A sum of squares for a multi-spin Ising model in a transverse field on an open ladder of four rungs

Each site has a spin ½ with Pauli matrices X, Y, Z, and a string is a product of these. Enclose the lowest eigenvalue E₀ of
  (a) H = Z₁Z₂Z₃Z₄ + Z₃Z₄Z₅Z₆ + Z₅Z₆Z₇Z₈ − 4X₁ − 4X₂ − 4X₃ − 4X₄ − 4X₅ − 4X₆ − 4X₇ − 4X₈
  (b) H = −2Z₁Z₂Z₃Z₄ − 3Z₃Z₄Z₅Z₆ − 2Z₅Z₆Z₇Z₈ − 2X₁ − 2X₂ − 2X₃ − 2X₄ − 2X₅ − 2X₆ − 2X₇ − 2X₈
  (c) H = −Z₁Z₂Z₃Z₄ − 2Z₃Z₄Z₅Z₆ − Z₅Z₆Z₇Z₈ − 2X₁ − 2X₂ − X₃ − X₄ − X₅ − X₆ − 2X₇ − 2X₈

Bounds are rounded outwards (lower ones down, upper ones up). Unless stated otherwise, percentages come from the rounded numbers as printed.

(a) Giving each term its own lowest eigenvalue, E₀ ≥ −35. The aim is to write the energy as a constant plus squares A†A, whose means cannot be negative. H is unchanged by the site permutations (1 2)(3 4)(5 6)(7 8) and (1 7)(2 8)(3 5)(4 6). Average the ground state over the group that these generate, and write ≃ between operators that then have equal means. Then H ≃ 2Z₁Z₂Z₃Z₄ + Z₃Z₄Z₅Z₆ − 16X₁ − 16X₃. In A†A, two strings with real coefficients leave a cross term only if they commute, and a relative factor i reverses that. Take
  A₁ = 8 + Z₃Z₄Z₅Z₆ − 8X₆
    A₁² = 129 + 16Z₃Z₄Z₅Z₆ − 128X₆ ≃ 129 + 16Z₃Z₄Z₅Z₆ − 128X₃
  A₂ = 8 + Z₁Z₂Z₃Z₄ − 8X₁
    A₂² = 129 + 16Z₁Z₂Z₃Z₄ − 128X₁
Let W = A₁² + 2A₂², and compare it with the energy term by term:
operator | coefficient in W | in 16H
Z₁Z₂Z₃Z₄ | 2·16 = 32 | 32
Z₃Z₄Z₅Z₆ | 16 | 16
X₁ | 2·(−128) = −256 | −256
X₃ | −128 | −256
1 | 129 + 2·129 = 387 | 0
So 16H ≃ W − 387 − 128X₃. As ⟨W⟩ ≥ 0 and no string's mean exceeds 1 in size, E₀ ≥ (−387 − 128)/16 = −515/16 = −32.1875.

For an upper bound, take the state with X₁ = X₂ = X₃ = X₄ = X₅ = X₆ = X₇ = X₈ = 1. Only products of the fixed strings have nonzero means, so ⟨Z₁Z₂Z₃Z₄⟩ = ⟨Z₃Z₄Z₅Z₆⟩ = ⟨Z₅Z₆Z₇Z₈⟩ = 0. This gives ⟨H⟩ = −4 − 4 − 4 − 4 − 4 − 4 − 4 − 4 = −32.

Hence −32.1875 ≤ E₀ ≤ −32, a gap of 0.59% of the trial energy's depth below the spectrum's mean (at 0). Numerically (uncertified) E₀ ≈ −32.0938, so the upper bound has 50% of the slack. Of the unrounded lower bound's slack in the ground state, in shares rounded to add up, the squares in turn hold 33%, 34%, and the leftover terms 33%.

(b) Term by term, E₀ ≥ −23. Average as before. Then H ≃ −4Z₁Z₂Z₃Z₄ − 3Z₃Z₄Z₅Z₆ − 8X₁ − 8X₃. Take
  A₁ = 12 − 3Z₅Z₆Z₇Z₈ − 12X₇ − Z₃Z₄Z₇Z₈
    A₁² = 298 − 72Z₅Z₆Z₇Z₈ − 288X₇ − 24Z₃Z₄Z₇Z₈ + 6Z₃Z₄Z₅Z₆ ≃ 298 − 72Z₁Z₂Z₃Z₄ − 288X₁ − 24Z₁Z₂Z₅Z₆ + 6Z₃Z₄Z₅Z₆
  A₂ = 9 − 3Z₃Z₄Z₅Z₆ − 2Z₅Z₆Z₇Z₈ − 8X₅
    A₂² = 158 − 54Z₃Z₄Z₅Z₆ − 36Z₅Z₆Z₇Z₈ − 144X₅ + 12Z₃Z₄Z₇Z₈ ≃ 158 − 54Z₃Z₄Z₅Z₆ − 36Z₁Z₂Z₃Z₄ − 144X₃ + 12Z₁Z₂Z₅Z₆
Let W = A₁² + 2A₂²:
operator | in W | in 36H
Z₁Z₂Z₃Z₄ | −72 + 2·(−36) = −144 | −144
Z₃Z₄Z₅Z₆ | 6 + 2·(−54) = −102 | −108
X₁ | −288 | −288
X₃ | 2·(−144) = −288 | −288
Z₁Z₂Z₅Z₆ | −24 + 2·12 = 0 | 0
1 | 298 + 2·158 = 614 | 0
So 36H ≃ W − 614 − 6Z₃Z₄Z₅Z₆. Thus E₀ ≥ (−614 − 6)/36 = −155/9 ≥ −17.2223.

For an upper bound, start from the state with X₁ = X₂ = X₃ = X₄ = X₅ = X₆ = X₇ = X₈ = 1. With c = cos θ and s = sin θ, U = exp(iθG/2) has U†PU = cP + i·sPG if P anticommutes with G. Apply U in turn for
  G = Z₃Z₄Z₅Y₆, c₁ = 12/13, s₁ = 5/13
  G = Z₅Z₆Z₇Y₈, c₂ = 24/25, s₂ = 7/25
  G = Y₁Z₂Z₃Z₄, c₃ = 24/25, s₃ = 7/25
Only products of the fixed strings have nonzero means in the starting state, so ⟨Z₁Z₂Z₃Z₄⟩ = s₃ = 7/25, ⟨Z₃Z₄Z₅Z₆⟩ = s₁ = 5/13, ⟨Z₅Z₆Z₇Z₈⟩ = s₂ = 7/25, ⟨X₁⟩ = ⟨X₂⟩ = c₃ = 24/25, ⟨X₃⟩ = ⟨X₄⟩ = c₁c₃ = 288/325, ⟨X₅⟩ = ⟨X₆⟩ = c₁c₂ = 288/325, ⟨X₇⟩ = ⟨X₈⟩ = c₂ = 24/25. This gives ⟨H⟩ = −2·(7/25) − 3·(5/13) − 2·(7/25) − 2·(24/25) − 2·(24/25) − 2·(288/325) − 2·(288/325) − 2·(288/325) − 2·(288/325) − 2·(24/25) − 2·(24/25) = −5539/325 ≤ −17.0430.

Hence −17.2223 ≤ E₀ ≤ −17.0430, a gap of 1.1% of the trial energy's depth below the spectrum's mean (at 0). Numerically E₀ ≈ −17.0682, so the lower bound has 86% of the slack. The squares hold 8%, 24%, and the leftover terms 68%.

(c) Term by term, E₀ ≥ −16. Average as before. Then H ≃ −2Z₁Z₂Z₃Z₄ − 2Z₃Z₄Z₅Z₆ − 8X₁ − 4X₃. Take
  A₁ = 2 − Z₃Z₄Z₅Z₆ − 2X₅
    A₁² = 9 − 4Z₃Z₄Z₅Z₆ − 8X₅ ≃ 9 − 4Z₃Z₄Z₅Z₆ − 8X₃
  A₂ = 4 − Z₁Z₂Z₃Z₄ − 4X₂
    A₂² = 33 − 8Z₁Z₂Z₃Z₄ − 32X₂ ≃ 33 − 8Z₁Z₂Z₃Z₄ − 32X₁
Let W = 2A₁² + A₂²:
operator | in W | in 4H
Z₁Z₂Z₃Z₄ | −8 | −8
Z₃Z₄Z₅Z₆ | 2·(−4) = −8 | −8
X₁ | −32 | −32
X₃ | 2·(−8) = −16 | −16
1 | 2·9 + 33 = 51 | 0
So 4H ≃ W − 51. As ⟨W⟩ ≥ 0, E₀ ≥ −51/4 = −12.75.

For an upper bound, start from the state with X₁ = X₂ = X₃ = X₄ = X₅ = X₆ = X₇ = X₈ = 1. Apply U for
  G = Z₃Z₄Z₅Y₆, c₁ = 15/17, s₁ = 8/17
Then ⟨Z₁Z₂Z₃Z₄⟩ = ⟨Z₅Z₆Z₇Z₈⟩ = 0, ⟨Z₃Z₄Z₅Z₆⟩ = s₁ = 8/17, ⟨X₁⟩ = ⟨X₂⟩ = ⟨X₇⟩ = ⟨X₈⟩ = 1, ⟨X₃⟩ = ⟨X₄⟩ = ⟨X₅⟩ = ⟨X₆⟩ = c₁ = 15/17. This gives ⟨H⟩ = −2·(8/17) − 2 − 2 − 15/17 − 15/17 − 15/17 − 15/17 − 2 − 2 = −212/17 ≤ −12.4705.

Hence −12.75 ≤ E₀ ≤ −12.4705, a gap of 2.2% of the trial energy's depth below the spectrum's mean (at 0). Numerically E₀ ≈ −12.6473, so the upper bound has 63% of the slack. The squares hold 74%, 26%.